TE gap above band 2 of a square photonic crystal of round holes, with plane group p4mm

Light in the plane of an infinite crystal obeys −∇·(∇H/ε) = (2πν)² H, for the field perpendicular to the plane, where ν is 1 over the vacuum wavelength. The cell is spanned by perpendicular vectors of length 1. With centres in fractional coordinates, ε = 1 in a disc of radius 0.47 centred at (1/2, 1/2); and ε = 12 elsewhere. Bound max ν₂(k) and min ν₃(k) over the Brillouin zone.

Bounds, including that on |k|, are rounded outwards (lower ones down, upper ones up). So are the percentages that bound gap/midgap, which come from the printed bounds on ν.

Wave vectors are listed in the reciprocal basis, so exp(2πi G·r) is periodic for integers G = (h, j), and |G|² = h² + j². The discs fill f = π×0.47² ≈ 0.6940 of the cell. So 1/ε has mean 0.7195 and Fourier coefficients (11/12) × f F S, where F = 2J₁(x)/x at x = 2π|G| × radius, and S is the mean of exp(−2πi G·r) over the centres. These are the first few, with each entry calculated from unrounded values:

G | G² | x | F | S | coefficient
(1, 0) | 1 | 2.95 | 0.241 | −1 | −0.1535
(1, 1) | 2 | 4.18 | −0.062 | 1 | −0.0397
(2, 0) | 4 | 5.91 | −0.100 | 1 | −0.0633
(2, 1) | 5 | 6.60 | −0.038 | −1 | 0.0239
(2, 2) | 8 | 8.35 | 0.064 | 1 | 0.0409
(3, 0) | 9 | 8.86 | 0.059 | −1 | −0.0373
(3, 1) | 10 | 9.34 | 0.041 | 1 | 0.0263

Write [g] for a function's matrix in the kept plane waves. Ritz's method, with [1/ε], gives upper bounds. By Cauchy–Schwarz, multiplication by a positive g is at least the operator that is [1/g]⁻¹ on those waves and 0 on the rest. Apply that to g = 1/ε − 1/c, with a constant c > 12. The omitted waves then decouple and see ε = c. So replacing [1/ε] by 1/c + [1/g]⁻¹ gives lower bounds, so long as each omitted wave has |k + G|² ≥ cν².

For example, at k = (1/2, 0) keep the two waves with |k + G|² = 0.25, the next having 1.25. The better standing wave puts 0.6940 − 0.1675 of its squared gradient in the discs, so ν₁² ≤ 0.25×(0.5265/1 + 0.4735/12), or ν₁ ≤ 0.377. For ν = 0.185, c ≈ 36.52, and the replacement's smaller eigenvalue is 1/c + 1/(0.5265×1.0282 + 0.4735×17.873) ≈ 0.1384, at least ν²/|k|² ≈ 0.1369. So ν₁ ≥ 0.185 there.

Symmetry and time reversal leave 1/8 of the zone, a triangle with corners Γ = (0, 0), X = (1/2, 0) and M = (1/2, 1/2). There |k| ≤ 0.7072, so c = (least omitted |G| − 0.7072)²/0.63², rounded down, serves up to ν = 0.63. The usual inverse rule, [ε]⁻¹, is the limit c → ∞, which has no such guarantee. Where a coarse search puts the edges:

waves | next G² | c | ν₂ at Γ | ν₃ at M | ν₃ by the inverse rule | time
21 | 8 | 11.3 | ≤ 0.615, no lower bound | ≤ 0.548, no lower bound | 0.489 | 3 ms
61 | 20 | 35.7 | [0.431, 0.492] | [0.491, 0.530] | 0.496 | 10 ms
193 | 64 | 134 | [0.437, 0.464] | [0.499, 0.519] | 0.501 | 51 ms
593 | 193 | 438 | [0.438, 0.453] | [0.502, 0.513] | 0.503 | 0.7 s

With 593 waves, the symmetry points and corners have:

k | vacuum ν² | ν₂ | ν₃
Γ | 0, 1 (×4) | [0.438, 0.453] | [0.566, 0.587]
X | 1/4 (×2), 5/4 (×4) | [0.358, 0.371] | [0.590, 0.598]
M | 1/2 (×4) | [0.382, 0.397] | [0.502, 0.513]

The quadratic form is convex in k. So on a triangle, the top Ritz value in the centre's two lowest states is greatest at a corner, and bounds ν₂ from above. Five triangles give ν₂ ≤ 0.459:

corners | its ν there
Γ, (1/8, 0), (1/8, 1/8) | 0.459, 0.448, 0.446
(1/8, 0), (1/4, 0), (1/8, 1/8) | 0.448, 0.430, 0.447
(1/8, 1/8), (1/4, 0), (1/4, 1/4) | 0.446, 0.434, 0.424
(1/4, 0), X, (1/4, 1/4) | 0.429, 0.376, 0.442
(1/4, 1/4), X, M | 0.440, 0.379, 0.453

For ν₃, take the lower-bound form, replace it by its tangent in k at the centre, and add a large penalty, of rank two, on its own two lowest states there. The least eigenvalue is then at most ν₃², and concave in k, so it's least at a corner. Five triangles give ν₃ ≥ 0.485:

corners | its ν there
Γ, X, (1/4, 1/4) | 0.512, 0.506, 0.511
(1/4, 1/4), X, (1/2, 1/4) | 0.492, 0.567, 0.523
(1/4, 1/4), (1/2, 1/4), (3/8, 3/8) | 0.521, 0.509, 0.503
(3/8, 3/8), (1/2, 1/4), (1/2, 3/8) | 0.496, 0.525, 0.507
(3/8, 3/8), (1/2, 3/8), M | 0.505, 0.505, 0.485

Now bisect the worst cell repeatedly, each half keeping its parent's bound if that is better.

triangles | max ν₂ ≤ | min ν₃ ≥ | gap/midgap ≥ | time
1 + 1 | 0.527 | 0.324 | not proved | 0.4 s
5 + 5 | 0.459 | 0.485 | 5.5% | 2.3 s
20 + 20 | 0.453 | 0.502 | 10.2% | 9.6 s

So 0.453 < ν < 0.502 has no TE mode. Conversely ν₂ ≥ 0.438 at Γ and ν₃ ≤ 0.513 at M, which encloses both edges and limits the ratio to 15.8%. Before rounding, the cutoff's uncertainty in those two levels makes up nearly all of the enclosures' combined width. Those two Ritz states hold 89% and 30% of their electric energy where ε = 12.

With 293 waves and other sizes:

radius | max ν₂ | min ν₃
0.395 | [0.362, 0.373] | [0.407, 0.426]
0.445 | [0.406, 0.424] | [0.471, 0.489]
0.495 | [0.449, 0.542] | [0.526, 0.542]